A sum of squares for two coupled anharmonic coordinates

(a) A particle in two dimensions has H = −∇² + V with V = x⁴/4 + x²/2 − xy/2 + 2y² (ħ²/2m = 1). E₀ is its lowest energy. Enclose E₀ between a sum of squares and a Gaussian.
(b) As in (a), with V = x⁴/2 + x²/2 − xy/2 + 2y².
(c) As in (a), with V = 9x⁴ + x²/2 − xy/2 + 2y².

Bounds are rounded outwards (lower ones down, upper ones up). Gaps and percentages come from the rounded numbers as printed.

(a) For any real vector field W, H = ΣAᵢ†Aᵢ + U with Aᵢ = ∂ᵢ + Wᵢ and U = V + div W − |W|². So E₀ ≥ min U.

W = (x, y) has div W = 2 and |W|² = x² + y², so
  U = x⁴/4 − x²/2 − xy/2 + y² + 2
    = (1/4)(x² − 6/5)² + (1/10)(x − 5y/2)² + 3y²/8 + 41/25
and E₀ ≥ 41/25 = 1.64.

W = (3x/4, 5y/4) has div W = 2 and |W|² = 9x²/16 + 25y²/16, so
  U = x⁴/4 − x²/16 − xy/2 + 7y²/16 + 2
    = (1/4)(x² − 1/2)² + (3/16)(x − 4y/3)² + 5y²/48 + 31/16
and E₀ ≥ 31/16 > 1.937.

Upper bound. Let ψ² be Gaussian with covariance C = [[α, κ], [κ, β]] and mean 0, so that its kinetic energy is tr C⁻¹/4. Here ⟨V⟩ = 3α²/4 + α/2 − κ/2 + 2β. With α = 1/2, β = 1/3 and κ = 0, E₀ ≤ (1/2 + 3/4) + (3/16 + 1/4 + 2/3) = 113/48 < 2.355.

So 1.937 ≤ E₀ ≤ 2.355, a gap of 18% of the zero-point energy. Numerically (uncertified) E₀ ≈ 2.3321. On the same scale the lower bounds 1.640 and 1.937 miss it by 30% and 17%, and the upper by 0.98%.

(b) W = (x, y) has div W = 2 and |W|² = x² + y², so
  U = x⁴/2 − x²/2 − xy/2 + y² + 2
    = (1/2)(x² − 3/5)² + (1/10)(x − 5y/2)² + 3y²/8 + 91/50
and E₀ ≥ 91/50 = 1.82.

W = (x, 5y/4) has div W = 9/4 and |W|² = x² + 25y²/16, so
  U = x⁴/2 − x²/2 − xy/2 + 7y²/16 + 9/4
    = (1/2)(x² − 9/14)² + (1/7)(x − 7y/4)² + 801/392
and E₀ ≥ 801/392 > 2.043.

W = (x − y/10, 7y/5 − x/10) has div W = 12/5 and |W|² = 101x²/100 − 12xy/25 + 197y²/100, so
  U = x⁴/2 − 51x²/100 − xy/50 + 3y²/100 + 12/5
    = (1/2)(x² − 13/25)² + (1/100)(x − y)² + y²/50 + 2831/1250
and E₀ ≥ 2831/1250 > 2.264.

Upper bound. Here ⟨V⟩ = 3α²/2 + α/2 − κ/2 + 2β. With α = 2/5, β = 2/5 and κ = 0, E₀ ≤ (5/8 + 5/8) + (6/25 + 1/5 + 4/5) = 249/100 = 2.49.

So 2.264 ≤ E₀ ≤ 2.490, a gap of 9.2% of the zero-point energy. Numerically (uncertified) E₀ ≈ 2.4618. On the same scale the lower bounds 1.820, 2.043 and 2.264 miss it by 26%, 17% and 8.0%, and the upper by 1.1%.

(c) W = (4x/3, 4y/3) has div W = 8/3 and |W|² = 16x²/9 + 16y²/9, so
  U = 9x⁴ − 23x²/18 − xy/2 + 2y²/9 + 8/3
    = 9(x² − 8/81)² + (1/2)(x − y/2)² + 7y²/72 + 1880/729
and E₀ ≥ 1880/729 > 2.57.

W = (2x, 4y/3) has div W = 10/3 and |W|² = 4x² + 16y²/9, so
  U = 9x⁴ − 7x²/2 − xy/2 + 2y²/9 + 10/3
    = 9(x² − 2/9)² + (1/2)(x − y/2)² + 7y²/72 + 26/9
and E₀ ≥ 26/9 > 2.88.

W = (17x/8 − 3y/40, 11y/8 − 3x/40) has div W = 7/2 and |W|² = 3617x²/800 − 21xy/40 + 1517y²/800, so
  U = 9x⁴ − 3217x²/800 + xy/40 + 83y²/800 + 7/2
    = 9(x² − 43/192)² + (1/100)(x + 5y/4)² + 141y²/1600 + 12487/4096
and E₀ ≥ 12487/4096 > 3.04.

Upper bound. Here ⟨V⟩ = 27α² + α/2 − κ/2 + 2β. With α = 1/6, β = 1/3 and κ = 0, E₀ ≤ (3/2 + 3/4) + (3/4 + 1/12 + 2/3) = 15/4 = 3.75.

So 3.04 ≤ E₀ ≤ 3.75, a gap of 19% of the zero-point energy. Numerically (uncertified) E₀ ≈ 3.704. On the same scale the lower bounds 2.57, 2.88 and 3.04 miss it by 31%, 22% and 18%, and the upper by 1.2%.